Ground-space overlaps and the gap of a 5-state chain with a matrix-product ground state

On an infinite chain with the states |0⟩, |1⟩, |2⟩, |3⟩, |4⟩, Ω has amplitudes ⋯A(s₁)A(s₂)⋯, where
A(0) = [[2,0,0], [0,−1,0], [0,0,1]]
A(1) = [[0,0,1], [−1,0,0], [0,−1,0]]
A(2) = [[1,0,0], [0,1,0], [0,0,−1]]
A(3) = [[0,0,2], [1,0,0], [0,2,0]]
A(4) = [[0,2,0], [0,0,−2], [2,0,0]]
In H = Σhᵢ, each h projects 2 adjacent sites on the kernel of their density matrix in Ω. Bound the bulk gap Δ.

All bounds are rounded outwards (lower ones down, upper ones up). Percentages come from the printed bounds.

The entries of A(s₁)A(s₂) give the 2-site states that occur in Ω:
(1,1): 4|00⟩ + 2|02⟩ + 2|14⟩ + 2|20⟩ + |22⟩ + 4|34⟩ − 2|41⟩ + 2|43⟩
(1,2): 4|04⟩ − |11⟩ + 2|13⟩ + 2|24⟩ − 2|31⟩ + 4|33⟩ − 2|40⟩ + 2|42⟩
(1,3): 2|01⟩ + 4|03⟩ + |10⟩ − |12⟩ + |21⟩ + 2|23⟩ + 2|30⟩ − 2|32⟩ − 4|44⟩
(2,1): |01⟩ − |03⟩ − 2|10⟩ − |12⟩ − |21⟩ + |23⟩ + 2|30⟩ + |32⟩ − 4|44⟩
(2,2): |00⟩ − |02⟩ − 2|14⟩ − |20⟩ + |22⟩ + 2|34⟩ + 2|41⟩ − 4|43⟩
(2,3): 2|04⟩ − |11⟩ − 2|13⟩ − 2|24⟩ + |31⟩ + 2|33⟩ − 2|40⟩ + 2|42⟩
(3,1): 2|04⟩ + |11⟩ − |13⟩ − 2|24⟩ − 2|31⟩ + 2|33⟩ + 4|40⟩ + 2|42⟩
(3,2): −|01⟩ + 2|03⟩ + |10⟩ − |12⟩ + |21⟩ − 2|23⟩ − 2|30⟩ + 2|32⟩ + 4|44⟩
(3,3): |00⟩ − |02⟩ + 2|14⟩ − |20⟩ + |22⟩ − 4|34⟩ + 2|41⟩ + 4|43⟩
They span 9 of 25 dimensions. Products of length 2 span all 3×3 matrices and 3 sites have exactly 9 zero-energy states. So on any longer stretch those differ only by their end indices, and Ω is the infinite chain's only one.

Lower bounds. Let εₘ be the least nonzero level of m consecutive terms with open ends. Terms more than 1 apart commute, so their products are ≥ 0, and ‖h‖ ≤ 1. Squaring the block and adding its translates, as Knabe did, then gives Δ ≥ (mεₘ − 1)/(m − 1), which no length below makes positive. A semidefinite program also finds a γ for which H² − γH splits into positive m-term pieces and positive distant products, so Δ ≥ γ.
m | largest matrix | εₘ ≥ | unknowns in the program | γ | seconds
2 | 42 | 0.1732 | 51 | fails (≈ −0.41) | 0.06
3 | 209 | 0.1453 | 2301 | 0.0460 | 8

The transfer map E(X) = ΣA(s)XA(s)ᵀ is [[5,4,5], [2,2,4], [4,5,2]] on X₁₁,X₂₂,X₃₃ and [[−1,−4,1], [3,−2,−4], [4,3,1]] on X₁₂,X₂₃,X₃₁ (likewise transposed). From (x − 11)(x² + 2x − 2)(x³ + 2x² + 19x − 83)² = 0 its top eigenvalue is λ = 11, with left eigenvector L = diag(1, 1, 1) and right R = diag(61, 34, 46). The next in modulus is 5.60e^(±0.64πi), so the correlation length is 1.48.

Inner products of n-site ground states are entries of Eⁿ, here block by block:
E²: [[53,53,51], [30,32,26], [38,36,44]]; [[−7,15,16], [−25,−20,7], [9,−19,−7]]
E³: [[575,573,579], [318,314,330], [438,444,422]]; [[116,46,−51], [−7,161,62], [−94,−19,78]]
They fix δ = ‖G_XY G_YZ − G_XYZ‖, where G projects on the zero-energy states of adjacent stretches X, Y, Z. Following Fannes, Nachtergaele and Werner, cover the chain by blocks XY of m terms, s = |X| = |Z| sites apart. Each is at least εₘ(1 − G), and those projectors add up to an operator with gap at least 1 − 2δ. Averaging over the s placements gives Δ ≥ (s/m)εₘ(1 − 2δ):
2+1+2 sites: δ ≤ 0.691, no bound
2+2+2 sites: δ ≤ 0.362, Δ ≥ (2/3)·0.1453·0.276 ≥ 0.0267
Nachtergaele's martingale method instead sorts an excitation by the leftmost site Z at which it leaves the ground space. If YZ has n sites and m terms, X is infinite and δ√n < 1, then Δ ≥ εₘ(1 − δ√n)²/m:
∞+2+1 sites: δ ≤ 0.392, δ√3 ≤ 0.679, Δ ≥ 0.1732·0.321²/2 ≥ 0.00892
∞+3+1 sites: δ ≤ 0.178, δ√4 ≤ 0.356, Δ ≥ 0.1453·0.644²/3 ≥ 0.0200

One site has density matrix [[324,0,42,0,0], [0,141,0,−37,0], [42,0,141,0,0], [0,−37,0,381,0], [0,0,0,0,564]]/1551. A single mode Σₓe^(ikx)(Oₓ − ⟨O⟩)Ω is orthogonal to Ω, so Δ is at most its energy f/S, where f and S are the Fourier sums over all x of ⟨O₀†HOₓ⟩ and of the connected Cₓ = ⟨O₀†Oₓ⟩. Cₓ and S come from unrounded values. The 9 best distinct bounds from the |s⟩⟨t|, with k the best multiple of π/2 or π/3 for each O:
O | ⟨O⟩ | C₀, C₁, C₂ | f | k | S | Δ ≤
|0⟩⟨1| | 0 | 1/11, −64/17061, −10/62557 | 0.09671 − 0.001860 cos k | π | 0.1021 | 0.966
|0⟩⟨2| | 14/517 | 0.0902, 0.0183, 0.000705 | 0.096113 + 0.014199 cos k | 0 | 0.12842 | 0.859
|3⟩⟨0| | 0 | 108/517, 10/1551, 0.00815 | 0.2258 + 0.01513 cos k | 0 | 0.2415 | 0.998
|3⟩⟨2| | 0 | 1/11, −0.0152, −0.00289 | 0.09450 − 0.02687 cos k | 2π/3 | 0.1174 | 0.920
|3⟩⟨4| | 0 | 4/11, −0.0305, −0.0296 | 0.385 + 0.00833 cos k | 2π/3 | 0.478 | 0.797
|4⟩⟨0| | 0 | 108/517, 32/17061, 40/62557 | 0.1854 + 0.005427 cos k | 2π/3 | 0.2332 | 0.784
|4⟩⟨1| | 0 | 1/11, −0.0115, −0.0114 | 0.0776 − 0.00534 cos k | 2π/3 | 0.135 | 0.595
|4⟩⟨2| | 0 | 1/11, −0.0171, −0.00550 | 0.078694 − 0.014739 cos k | 2π/3 | 0.13323 | 0.646
|4⟩⟨3| | 0 | 127/517, −0.0305, −0.0296 | 0.2132 + 0.01007 cos k | 2π/3 | 0.3597 | 0.579
Optimizing a plane wave of one tensor that replaces the A's on 1, 2, 3 sites (36, 180, 900 parameters, 12 s) gives Δ ≤ 0.133, 0.117, 0.115 at k = 31π/48.

So 0.0460 ≤ Δ ≤ 0.115, a width of 60% of the upper bound. Overlapping blocks reach 23% of the upper bound, and the martingale method 17%.